Delsarte–Yudin and Cohn–Woo three-point bounds for 14 particles on the sphere S⁵ with the Yukawa repulsion exp(−r)/r

N = 14 classical particles lie on the unit sphere in ℝ⁶, and r is the chord between two. The energy E sums exp(−r)/r over all 91 pairs, and E₀ is its minimum.

Bounds are rounded outwards (lower ones down, upper ones up). The percentages that pairs and triples leave or close come from the printed bounds, and shares of the slack are rounded so that they add up.

Write exp(−r)/r as f(t), with t = x·y = 1 − r²/2. The zonal polynomials of S⁵ are P₁ = t, P₂ = (6t² − 1)/5, P₃ = (8t³ − 3t)/5, P₄ = (80t⁴ − 48t² + 3)/35, … By the addition theorem, each structure factor S_k = 1 + (1/7) Σ_pairs P_k(t) is a sum of squares. For h = Σ c_k P_k,
E = 98 c₀ − 7 h(1) + Σ_pairs (f − h) + 7 Σ_(k≥1) c_k S_k,
so E₀ ≥ 98 c₀ − 7 h(1) if h ≤ f and c₁, c₂, … ≥ 0.

Where should h touch f? The uniform moments are ⟨t^j⟩ = 0, 1/6, 0, 1/16, … If S₁ to S_m vanished, a particle's 13 partners would have Σ t^j = 14⟨t^j⟩ − 1 = −1, 4/3, −1, −1/8, … up to j = m. Rule m, the Gauss or Radau quadrature for these sums, puts w partners at each root t of a polynomial. As f's derivatives are nonnegative, its Hermite interpolant there is an h ≤ f. Each has c_k ≥ 0, and proves E₀ ≥ 7 Σ w f. The last column is the rule's own 1 + Σ w P_(m+1)(t), which no real configuration can make negative. All entries are calculated from the unrounded t and w.
m | polynomial | t (w) | f(t) | lower bound | S_(m+1)
1 | 13t + 1 | −1/13 (13) | 0.1570 | 14.29 | −1.5
2 | (t + 1)(36t − 1) | −1 (1.32), 1/36 (11.68) | 0.06767, 0.1778 | 15.161 | −0.52
3 | 21t² + 15t − 1 | −0.776 (2.15), 0.061 (10.85) | 0.08061, 0.1854 | 15.2988 | 2.1
At m = 4, the rule has a root outside (−1, 1). Rule 3 has S₅ = 1.4, S₆ = 0.34, S₇ = 0.99, S₈ = 1.1, S₉ = 1.2, and nothing negative up to k = 16, so by duality those degrees add nothing.

For an explicit h of degree 3, round the nodes to −0.8, −0.8, 0.1, 0.1 (doubled where h is tangent). Calculated unrounded and shown to 6 decimals, f's divided differences are
order 0: 0.079037, 0.079037, 0.194848, 0.194848
order 1: 0.063611, 0.128679, 0.25348
order 2: 0.072297, 0.138669
order 3: 0.073746
h = 0.079037 + 0.063611(t + 0.8) + 0.072297(t + 0.8)² + 0.073746(t + 0.8)²(t − 0.1)
= 0.171477 + 0.214685t + 0.182916t² + 0.073746t³
= 0.201963 + 0.242339 P₁ + 0.15243 P₂ + 0.046091 P₃.
Here f − h = (t + 0.8)²(t − 0.1)² f⁽⁴⁾(ξ)/24 ≥ 0, h(1) = 0.64282 and E₀ ≥ 15.292.

Could real particles follow rule 3? Call its shells A, B. The polynomials ℓ_a = Σ ℓ_ak P_k that are 1 on shell a and 0 on the others are 0.0733 − 1.1946 P₁, 0.9267 + 1.1946 P₁. Sums of their products would be uniform averages, so a pair in shell c, at t, would carry 14 Σ ℓ_ak ℓ_bk P_k(t)/n_k − ℓ_a(1)δ_bc − ℓ_b(1)δ_ac triangles with the other sides a and b, where n_k = 1, 6 counts harmonics. The table uses the unrounded t and ℓ.
ab on c | Gram determinant | count
AA on A | −1.738 | −0.265
AB on A | −0.133 | 1.413
BB on A | 0.385 | 9.439
AA on B | −0.133 | 0.28
AB on B | 0.385 | 1.868
BB on B | 0.989 | 7.984
The count is negative for AA on A. The count is positive, although a negative determinant forbids the triangle, for AB on A and AA on B. About one particle, each of its B partners would see others at azimuthal cosines −0.782 (×1.868), 0.058 (×7.984), so (from the unrounded values) their structure factors on S⁴ would start 0, 0, 0.19, 2.02, 1.47, 0.16.

For three distinct particles x, y, z let u = x·y, v = x·z, p = y·z − uv and q = (1 − u²)(1 − v²). The zonal polynomials of the azimuths about x become Q₀ = 1, Q₁ = p, Q₂ = (5p² − q)/4, Q₃ = (7p³ − 3pq)/4, Q₄ = (21p⁴ − 14p²q + q²)/8, Q₅ = (33p⁵ − 30p³q + 5pq²)/8, … Averaged over triples, M_k[i, j] = 12⟨u^i v^j Q_k⟩ + ⟨u^(i+j) (1 − u²)^k⟩ is positive semidefinite, by the same addition theorem, and the Gram determinant requires q ≥ p². A semidefinite program adds this up to total degree D, and interval arithmetic verifies its bound.
D | moments | nearest shells t (w) with w > 0.06, uncertified | lower bound | seconds
6 | 22 | −1 (0.5), −0.67 (1.6), 0.02 (8), 0.16 (2.9) | 15.3289 | 0.1
8 | 40 | −0.83 (1.7), −0.09 (4.5), 0.1 (6.3), 0.32 (0.5) | 15.3721 | 0.4
10 | 66 | −1 (0.4), −0.8 (1), −0.46 (0.5), −0.03 (7.6), 0.19 (3.4) | 15.3785 | 0.8
12 | 101 | …, −0.93 (0.3), −0.76 (0.9), −0.21 (1.4), 0.02 (8.3), 0.27 (1.7) | 15.38245 | 4.5
14 | 146 | …, −0.79 (1), −0.36 (0.4), −0.03 (6.7), 0.1 (3.1), 0.29 (1.2) | 15.38356 | 12
16 | 203 | …, −0.5 (0.2), −0.16 (1.2), 0.01 (8.1), 0.2 (1.1), 0.31 (0.9) | 15.38378 | 34

The best of 1000 numerical descents has, numerically, the same distances around every particle. Its pairs lie at t = −1 (×7), −1/6 (×42), 1/6 (×42), where f = 0.06767, 0.1421, 0.2130. Its verified energy gives 15.38378 ≤ E₀ ≤ 15.38868. Random positions average 20.697, so the correlation energy (the amount that the upper bound saves) is 5.308. Pairs alone leave 1.7% of the correlation energy. Triples close 33.5% of that at D = 6, 81.6% at D = 8, 88.7% at D = 10, 93.1% at D = 12, 94.3% at D = 14 and 94.5% at D = 16, leaving 0.092%.

At D = 8 the gain over pairs (uncertified) falls to 79% without M₀, 34% without M₁ and 67% without M₂. It stays above 95% without any one of q ≥ p², M₃ and M₄. At D = 16, S₁ to S₅ are 0, 0.0066, 0.015, 2.4, 0.65 in the relaxed optimum (where 0 means under 10⁻⁴) and 0, 0, 0, 2.6, 0 in the trial. On the trial, the certificate's slack comes from M₃ (38%), penalized triangles (34%), M₀ (28%) and smaller terms (under 1%). No pair's slack can exceed the gap, so interval bounds on it show that a ground state has every r in [0.35, 0.41] or [0.87, 2].